Density-matrix bounds for CH₃AlH as C–Al–H4 bends, (5e, 6o)

The model geometry is Cs, with these bond lengths in Å: Al–C 1.98; C–H1, C–H2 1.10; C–H3 1.10; Al–H4 1.61. Angles: H3–C–Al 112°, H1–C–Al 111°, H4–Al–C 119°. Dihedrals: H1–C–Al–H4 121°, H3–C–Al–H4 0°. From there the angle C–Al–H4 is set to θ = 90°, 105°, 120°, 135°, 150°, 165° and 180°, the two arms turning rigidly. At each point H is the Coulomb Hamiltonian of 5 electrons in the 6 natural orbitals of a ²A′ CASSCF/cc-pVDZ solution, with 9 inner orbitals (7 a′, 2 a″) kept full. This finite model is defined by its integrals in double precision, and its lower bounds say nothing about the continuum.

Orbitals at 120° (Cs labels; main atomic weights; outer means beyond the valence shells):
1 (a′): σ(Al–C); C 2p 41%, Al 3s 35%
2 (a′): σ(Al–H4); H4 1s 50%, Al 3p 29%
3 (a′): on Al; Al 3p 59%, Al 3s 30%
4 (a′): σ*(Al–C, Al–H4); Al 3p 29%, Al 3s 25%, H4 1s 24%
5 (a′): σ*(Al–C, Al–H4); Al 3p 54%, H4 1s 14%, non-valence 16%
6 (a″): outer

E(θ) is H's lowest doublet eigenvalue, in millihartree (mEh) from −282.071 hartree. The correlation energy will mean its depth below Φ, the high-spin determinant of these orbitals with most weight in that state. How do the lower bounds hold up along this path, and what do they prove about its shape?

Energy bounds are rounded outwards (lower ones down, upper ones up). The gaps and percentages that follow come from the printed numbers, and are rounded up where marked ≤.

⟨H⟩ is linear in the one- and two-electron density matrices (the moments), so its minimum under conditions that every state obeys is a lower bound, here certified in interval arithmetic. The minimizing moments are called the optimum. With annihilators a, occupations n = a†a and their total N, ⟨B†B⟩ ≥ 0 for any linear combination B of monomials aa (D), a†a† (Q) or a†a (G). For aaa (T1) or a†aa (T2), the three-electron terms cancel in ⟨B†B + BB†⟩ ≥ 0. With S_z = S = 1/2, the sum rules are ⟨X(N↑ − 3)⟩ = ⟨X(N↓ − 2)⟩ = ⟨XS₊⟩ = 0 for X = 1 or a†a.

Full CI gives the trial state Ψ (²A′), which is numerically exact, so the gaps below are the lower bounds' own slack.
θ | natural occupations | weight of Φ | correlation energy | E ≤
90° | 1.98 1.97 1.00 0.02 0.02 0.01 | 0.97 | 35.4 | −16.202
105° | 1.98 1.97 1.00 0.02 0.02 0.01 | 0.97 | 33.8 | −29.811
120° | 1.98 1.97 1.00 0.02 0.02 0.01 | 0.98 | 33.3 | −33.732
135° | 1.98 1.97 1.00 0.03 0.01 0.01 | 0.97 | 33.8 | −30.122
150° | 1.98 1.97 1.00 0.03 0.01 0.01 | 0.97 | 35.0 | −20.186
165° | 1.98 1.96 1.00 0.04 0.02 0.01 | 0.97 | 37.1 | −5.089
180° | 1.97 1.95 1.00 0.06 0.02 0.01 | 0.95 | 41.9 | 9.169

Lower bounds, with each gap as a share of the correlation energy:
θ | DQ | DQG | DQG+T1 | DQG+T1+T2
90° | −30.04 (39%) | −17.000 (2.3%) | −16.352 (0.42%) | −16.205 (0.0085%)
105° | −42.13 (36%) | −30.635 (2.4%) | −29.946 (0.40%) | −29.813 (≤ 0.0060%)
120° | −46.34 (38%) | −34.597 (2.6%) | −33.878 (0.44%) | −33.734 (≤ 0.0061%)
135° | −43.45 (39%) | −31.001 (2.6%) | −30.278 (0.46%) | −30.125 (0.0089%)
150° | −34.43 (41%) | −21.035 (2.4%) | −20.354 (0.48%) | −20.189 (0.0086%)
165° | −20.44 (41%) | −5.908 (2.2%) | −5.269 (0.49%) | −5.091 (≤ 0.0054%)
180° | −9.21 (44%) | 8.065 (2.6%) | 8.912 (0.61%) | 9.166 (0.0072%)
mean seconds | 0.3 | 0.5 | 0.8 | 5.2

Next is the DQG optimum, uncertified. An eigenvalue is the least value of a condition's mean square over B with coefficients of norm 1 (– if above −10⁻⁵).
θ | DQG gap | largest difference from Ψ's occupations | T1 eigenvalue | T2 eigenvalue | gap closed by T1
90° | 0.798 | 0.0011 | −0.0013 | −0.0026 | 81%
105° | 0.824 | 0.0008 | −0.0012 | −0.0030 | 84%
120° | 0.865 | 0.0008 | −0.0011 | −0.0032 | 83%
135° | 0.879 | 0.0009 | −0.0012 | −0.0030 | 82%
150° | 0.849 | 0.0009 | −0.0014 | −0.0029 | 80%
165° | 0.819 | 0.0009 | −0.0018 | −0.0030 | 78%
180° | 1.104 | 0.0025 | −0.0044 | −0.0064 | 77%

At 120°, Ψ has the leading weights |221000⟩ 0.975, |201200⟩ 0.0043, |111110⟩ 0.0031 (digits are occupations of that point's natural orbitals, in order). The DQG optimum violates T1, for example on orbitals 1 [σ(Al–C)], 2 [σ(Al–H4)], 3 [on Al] and 4 [σ*(Al–C, Al–H4)]. Take B₁ = a₃↑a₁↓a₁↑, B₂ = a₃↑a₂↓a₂↑ and B₃ = a₄↓a₄↑a₃↑ (braces are anticommutators).
rounded mean of | Ψ | DQG
{B₁†, B₁} = n₁↑n₁↓n₃↑ + (1−n₁↑)(1−n₁↓)(1−n₃↑) = 1 − n₁↑ − n₁↓ − n₃↑ + n₁↑n₁↓ + n₁↑n₃↑ + n₁↓n₃↑ | 0.98683 | 0.98695
{B₂†, B₂} = n₂↑n₂↓n₃↑ + (1−n₂↑)(1−n₂↓)(1−n₃↑) | 0.98083 | 0.98179
{B₃†, B₃} = n₃↑n₄↑n₄↓ + (1−n₃↑)(1−n₄↑)(1−n₄↓) | 0.00629 | 0.00620
{B₁†, B₂} = [n₃↑ + (1−n₃↑)]a†₁↑a†₁↓a₂↓a₂↑ = a†₁↑a†₁↓a₂↓a₂↑ | 0.00330 | 0.00326
{B₁†, B₃} = [n₃↑ + (1−n₃↑)]a†₁↑a†₁↓a₄↓a₄↑ = a†₁↑a†₁↓a₄↓a₄↑ | −0.04094 | −0.04843
{B₂†, B₃} = [n₃↑ + (1−n₃↑)]a†₂↑a†₂↓a₄↓a₄↑ = a†₂↑a†₂↓a₄↓a₄↑ | −0.06487 | −0.06415
For B = B₁ + B₂ + 17B₃, the last column gives ⟨B†B + BB†⟩ = 0.98695 + 0.98179 + 289×0.00620 + 2×0.00326 − 34×0.04843 − 34×0.06415 = −0.06066, against 0.19453 in Ψ. Alone, this 3×3 block gives E ≥ −34.590, closing 0.8% of the gap.

That optimum also violates T2, for example on orbitals 3 [on Al] and 4, 5 [σ*(Al–C, Al–H4)]. Take B₁ = a†₅↑a₅↓a₃↓ and B₂ = a†₅↑a₅↓a₄↓.
rounded mean of | Ψ | DQG
{B₁†, B₁} = n₃↓(1−n₅↑)n₅↓ + (1−n₃↓)n₅↑(1−n₅↓) = n₅↑ − n₃↓n₅↑ + n₃↓n₅↓ − n₅↑n₅↓ | 0.00391 | 0.00332
{B₂†, B₂} = n₄↓(1−n₅↑)n₅↓ + (1−n₄↓)n₅↑(1−n₅↓) | 0.00167 | 0.00141
{B₁†, B₂} = [(1−n₅↑)n₅↓ − n₅↑(1−n₅↓)]a†₃↓a₄↓ = −(n₅↑ − n₅↓)a†₃↓a₄↓ | 0.00239 | 0.00255
In the last column the cross term's size exceeds the Cauchy–Schwarz limit √(0.00332×0.00141) = 0.00216. For B = B₁ − 2B₂, ⟨B†B + BB†⟩ = 0.00332 + 4×0.00141 − 4×0.00255 = −0.00124, against 0.00103 in Ψ. Alone, this 2×2 block gives E ≥ −34.591, closing 0.7% of the gap.

At 180°, where the DQG gap is largest in mEh, Ψ has the leading weights |221000⟩ 0.955, |201200⟩ 0.013, |121100⟩ 0.0057. The DQG optimum violates T2, for example on orbitals 3 [Al 3p] and 4 [σ*(Al–C, Al–H4)]. For B = a†₄↓a₃↓a₃↑, {B†, B} = n₃↑n₃↓(1−n₄↓) + (1−n₃↑)(1−n₃↓)n₄↓ = n₄↓ + n₃↑n₃↓ − n₃↑n₄↓ − n₃↓n₄↓ has the rounded mean 0.0000 in Ψ, but −0.0016 in that optimum. Alone, this inequality gives E ≥ 8.112, closing 4.3% of the gap.

One point's lower bound and another's upper bound enclose E(180°) − E(120°), which the trial energies put at 42.901.
conditions | at least | at most | width over that
DQG | 8.065 − (−33.732) = 41.797 | 9.169 − (−34.597) = 43.766 | 4.6%
DQG+T1 | 8.912 − (−33.732) = 42.644 | 9.169 − (−33.878) = 43.047 | 0.94%
DQG+T1+T2 | 9.166 − (−33.732) = 42.898 | 9.169 − (−33.734) = 42.903 | 0.012%
DQG proves that 120° is the lowest of these points in this orbital space, whereas DQ cannot rule out 105°, 135° or 150°.